Three polarized electrons on a sphere around a monopole

Three polarized electrons move on a continuous sphere of radius R = 5 bohr, pierced evenly by seven flux quanta (all Landau levels, no Zeeman term). In units of R and ħ²/mR², and with kinetic momenta π, H = Σ½πᵢ² + ΣV over three pairs, with V = 5/r along the chord r. E is the lowest level with L = 5/2.

Bounds are rounded outwards (lower ones down, upper ones up). Gaps come from the printed numbers.

Shells l = 7/2, 9/2, 11/2, 13/2, … have energies 1.75, 6.25, 11.75, 18.25, … This symmetry first occurs in the configuration (7/2)³, and has 1, 3, 3, 2, 1, 6, 2, … multiplets at kinetic energies 5.25, 9.75, 14.25, 15.25, 18.75, 19.75, 21.75, … So r ≤ 2 gives E ≥ 5.25 + 3 × 2.5 = 12.75.

In Legendre polynomials 1/r = ΣPₖ and r = 4/3 − (4/5)P₁ − (4/21)P₂ − (4/45)P₃ − (4/77)P₄ − … By exchange symmetry and angular momentum J, that state and the first of some other symmetries have these numbers of pairs.
pair | J | ⟨1/r⟩ = ⟨P₀⟩ + ⟨P₁⟩ + … | ⟨r⟩ | L = 5/2 | L = 3/2 | L = 7/2 | L = 9/2
(7/2)², antisymmetric | 0 | 1 − 7/9 + 7/15 − 7/33 + 7/99 + … = 8/15 | 32/17 | 0 | 0 | 3/4 | 0
(7/2)², antisymmetric | 2 | 1 − 17/27 + 49/225 − 1/99 − 7/297 + … ≈ 0.56218 | 1.7974 | 11/6 | 9/14 | 5/12 | 13/42
(7/2)², antisymmetric | 4 | 1 − 23/81 − 7/45 + 101/1089 + 7/891 + … ≈ 0.65303 | 1.5817 | 2/11 | 33/14 | 3/4 | 150/77
(7/2)², antisymmetric | 6 | 1 + 7/27 − 7/45 − 119/1089 − 7/297 + … ≈ 0.96878 | 1.1666 | 65/66 | 0 | 13/12 | 49/66
For L = 5/2, first order is 5.25 + 5 × (1.0307 + 0.1187 + 0.9541), so E ≤ 15.768. Bazley's V ≥ Π(ΠV⁻¹Π)⁻¹Π, with Π projecting on this configuration, puts 1/⟨r⟩ for ⟨1/r⟩, giving 5.25 + 5 × (1.0200 + 0.1150 + 0.8442) ≈ 15.146, but the untouched levels start at 9.75, so only that much is proved.

Projecting V + c on all products under a kinetic cut leaves the others above cut − 3c. For example 1/(V + 12.1) ≈ 0.0609 − 0.0124P₁ − 0.00827P₂ − 0.00594P₃ − … Against Rayleigh–Ritz there, relative to the Coulomb shift 10.1:
cut | multiplets | c | lower | upper | gap | time
14.25 | 4 | 0 | 14.250 | 15.441 | 12% | 30 ms
19.75 | 10 | 1.4 | 15.354 | 15.384 | 0.30% | 40 ms
25.25 | 21 | 3.2 | 15.362 | 15.375 | 0.13% | 0.14 s
36.25 | 47 | 6.9 | 15.3673 | 15.3713 | 0.040% | 0.37 s
51.75 | 103 | 12.1 | 15.3686 | 15.3705 | 0.019% | 2.4 s
At the last cut c = 0 would give 15.3671. Altogether 15.3686 ≤ E ≤ 15.3705. In the trial state's main configurations, the projected (and trial) state has weight 0.944 (0.944) in (7/2)³, 0.050 (0.050) in (7/2)²(9/2) and 0.005 (0.005) in (7/2)(9/2)², and its pairs average P₁ ≈ −0.353 (−0.353), P₂ ≈ 0.004 (0.004) and P₃ ≈ 0.012 (0.013).

The same method encloses those other symmetries' lowest levels.
symmetry | first in | first order | lowest level | against E
L = 3/2 | (7/2)³ | 5.25 + 5 × (0.3614 + 1.5393) ≈ 14.754 | [14.69174, 14.69201] | 0.67659 to 0.67876 below
L = 7/2 | (7/2)³ | 5.25 + 5 × (0.4000 + 0.2342 + 0.4898 + 1.0495) ≈ 16.118 | [15.6779, 15.6813] | 0.3074 to 0.3127 above
L = 9/2 | (7/2)³ | 5.25 + 5 × (0.1740 + 1.2721 + 0.7192) ≈ 16.077 | [15.6520, 15.6540] | 0.2815 to 0.2854 above